Slowest relaxation of a stirred mixture of 3 species

N particles react by
2A ⇌ A + C, k = 3 forward, 1 back
A + C ⇌ B + C, k = 2 forward, 1 back
2B ⇌ 2C, k = 9 forward, 4 back
B + C ⇌ 2C, k = 3 forward, 2 back
at rates k·nn′/N, or k·n(n − 1)/N for like reactants. Bound the master equation's least nonzero decay rate Δ, over all compositions, as N → ∞.

All bounds are rounded outwards (lower ones down, upper ones up). The percentage width comes from the printed bounds.

Write dp/dt = −Hp/N. Detailed balance holds at A:B:C = 1:2:3, so H is similar to a sum of positive terms hᵢⱼ, one for each pair of particles. Two particles: H = [[6,−1,0,0,0], [−6,3,0,−1,0], [0,0,18,0,−8], [0,−2,0,4,−4], [0,0,−18,−3,12]] on AA,AC,BB,BC,CC; and H = 0 on any other pair. So a pair term has norm at most 27.566.

Upper bounds. The fractions obey a′ = −3a² − ac + bc, b′ = 2ac − 18b² − 4bc + 10c², c′ = 3a² − ac + 18b² + 3bc − 10c². Near an equilibrium, linear observables are eigenfunctions up to an error of order 1/√N, so each nonzero eigenvalue x of the linearized dynamics is at least Δ. Its matrix is minus the Jacobian. For example, by composition A:B:C,
1:2:3 has [[9,−3,−1], [−6,84,−54], [−3,−81,55]]/6, x(3x² − 74x + 123) = 0, so Δ ≤ (37 − 10√10)/3 ≤ 1.7925.

Lower bounds. H² sums products of pair terms that coincide (≥ 0), share one particle (T) or are disjoint (R ≥ 0). If T + tR ≥ κH for n particles and some fixed t, averaging over the n-subsets of N particles gives T + tR(n − 3)/(N − 3) ≥ κH(N − 2)/(n − 2). For large N the left side is at most H², so Δ ≥ κ/(n − 2). For n = 3, κ is the least generalized eigenvalue away from the zero mode. On the class of connected states on which H acts:
AAA,AAB,AAC,ABB,ABC,ACC,BBB,BBC,BCC,CCC: H = [[18,0,−2,0,0,0,0,0,0,0], [0,6,0,0,−1,0,0,0,0,0], [−18,0,12,0,−1,−2,0,0,0,0], [0,0,0,18,0,−8,0,0,0,0], [0,−6,−4,0,7,−4,0,−2,0,0], [0,0,−6,−18,−3,18,0,0,−2,0], [0,0,0,0,0,0,54,0,−8,0], [0,0,0,0,−2,0,0,26,−4,−24], [0,0,0,0,0,−4,−54,−6,20,−12], [0,0,0,0,0,0,0,−18,−6,36]], T = [[234,0,−42,0,1,4,0,0,0,0], [0,0,4,0,−4,4,0,0,0,0], [−378,6,120,36,−6,−42,0,2,2,0], [0,0,48,0,0,−48,0,0,16,0], [36,−24,−24,0,28,−28,0,−52,12,48], [108,18,−126,−108,−21,166,108,18,−62,12], [0,0,0,0,0,32,1944,0,−352,96], [0,0,8,0,−52,24,0,608,−24,−720], [0,0,12,72,18,−124,−2376,−36,576,−336], [0,0,0,0,36,12,324,−540,−168,900]], κ = −4.037
That proves nothing.

Lower bounds on Δ as n grows. Knabe's version uses only the n-particle gap ε and the pair term's norm, and the other columns are κ/(n − 2):
n | largest matrix | gap ε of H ≥ | Knabe (ε − 27.566)/(n − 2) | t = 0 | t = 1 | t = 100 | seconds
3 | 10 | 3.044 | none | fails (≈ −4.0) | fails (≈ −4.0) | fails (≈ −4.0) | 0.01
4 | 15 | 4.82 | none | fails (≈ −1.1) | 0.766 | 1.735 | 0.02
5 | 21 | 6.572 | none | 0.913 | 1.21 | 1.774 | 0.02
7 | 36 | 10.1 | none | 1.21 | 1.45 | 1.7836 | 0.02
10 | 66 | 15.44 | none | 1.34 | 1.57 | 1.7874 | 0.04
15 | 136 | 24.38 | none | 1.41 | 1.65 | 1.7895 | 0.09
25 | 351 | 42.28 | 0.639 | 1.46 | 1.709 | 1.7908 | 0.8

So 1.7908 ≤ Δ ≤ 1.7925, a width of 0.095% of the upper bound. A worst state (uncertified) at n = 25, t = 100 has mean composition 19:32:49%, against 17:33:50% for the best equilibrium above.